A moment hierarchy for spins 1/2 on a sawtooth ring of 12 triangles

All 24 sites have spin s = 1/2. H = Σ J Sᵢ·Sⱼ over 36 bonds:
J = 1 on the path 1–2–…–24, 1–3, 1–23, 1–24, 3–5, 5–7, 7–9, 9–11, 11–13, 13–15, 15–17, 17–19, 19–21, 21–23
It has 1.7×10⁷ states and 24 site symmetries. Enclose its ground-state energy E₀.

Bounds are rounded outwards (lower ones down, upper ones up). Gaps and percentages come from the printed bounds.

Luttinger–Tisza. As a matrix, J + diag(μ) ⪰ 0 for μ = 2 on {1,3,5,7,9,11,13,15,17,19,21,23} and 1 on {2,4,6,8,10,12,14,16,18,20,22,24}. Then H + ½Σ μSᵢ² is a sum of squares, and E₀ ≥ −½Σ μ s(s+1) = −½(12×2×0.75 + 12×1×0.75) ≥ −13.5000. With s² instead, unentangled states have ⟨H⟩ ≥ −4.5000.

Or split H into solvable pieces and their symmetry images, and add up the minima. S(A) sums the spins on the sites A:
  0.5 S(1,2,3)² ≥ 0.5×(1/2)×(3/2) = 0.375 [12 images]
Subtract the squares' s(s+1) terms, 18×0.75 = 13.5. So E₀ ≥ 12×0.375 − 13.5 = −9. Luttinger–Tisza's optimum would make 0.5 S(1,2,3)² ≈ 0.00, below its minimum.

Singlets on 1–2, 3–4, 5–6, 7–8, 9–10, 11–12, 13–14, 15–16, 17–18, 19–20, 21–22, 23–24 give E₀ ≤ −12×0.75 = −9. That meets the pieces' bound, so E₀ = −9 exactly, which tests the numerical ladder.

Matrix-product states of spin 0 keeping 2 multiplets (0.4 s) certify E₀ ≤ −8.99999. From below, minimize ⟨H⟩ over moments that obey ⟨O†O⟩ ≥ 0 for O in a growing span of operators, and two commutator conditions that any ground state meets. Quadratics are Sᵢ·Sⱼ, Sᵢ×Sⱼ and the symmetric traceless tensors SᵢᵃSⱼᵇ. Gaps are relative to the best trial energy, −9.0000:
  the identity and the 24 spins, which is Luttinger–Tisza with the best μ (18 moments, <0.1 s): E₀ ≥ −13.5000, gap 50%
  + quadratics on the 36 bonds (111 moments, <0.1 s): E₀ ≥ −9.00001, gap <0.001%
  + quadratics on 84 pairs within distance 2 (411 moments, 0.4 s): no gain at this precision
  + quadratics on all 276 pairs (1443 moments, 11 s): no gain at this precision
  + ⟨[H, Sᵢ·Sⱼ×Sₖ]⟩ = 0 (1443 moments, 10 s): no gain at this precision
  + ⟨[O†, [H, O]]⟩ ≥ 0 (1443 moments, 28 s): no gain at this precision
  + Sᵢ(Sⱼ·Sₖ) and Sᵢ·Sⱼ×Sₖ on connected sites (2341 moments, 31 s): no gain at this precision
Per site, the exact energy is −0.375.

The quadratics gain 4.49999 in reaching −9.00001. That bound barely changes without Sᵢ·Sⱼ, barely changes without Sᵢ×Sⱼ and barely changes without the tensors.

Uncertified mean ⟨Sᵢ·Sⱼ⟩ in the last relaxation (trial state in brackets), for 192 of the 276 pairs:
  distance 1: −0.374 (−0.375) on 24 pairs like 1–2, −0.002 (0.000) on 12 pairs like 1–3
  distance 2: 0.002 (0.000) on 24 pairs like 1–4, −0.002 (0.000) on 12 pairs like 1–5, −0.002 (0.000) on 12 pairs like 2–4
  distance 3: 0.002 (0.000) on 24 pairs like 1–6, −0.002 (0.000) on 12 pairs like 1–7
  distance 4: 0.002 (0.000) on 24 pairs like 1–8
  distance 5: 0.002 (0.000) on 24 pairs like 1–10
  distance 6: 0.002 (0.000) on 24 pairs like 1–12

With ⟨H⟩ at most the trial energy, quadratics and commutators certify that in any ground state ⟨Sᵢ·Sⱼ⟩, averaged over the 12 pairs like 1–3, is in [−0.059, 0.054], which leaves its sign open. Likewise S(S+1) ≤ 0.1, so the total spin is 0.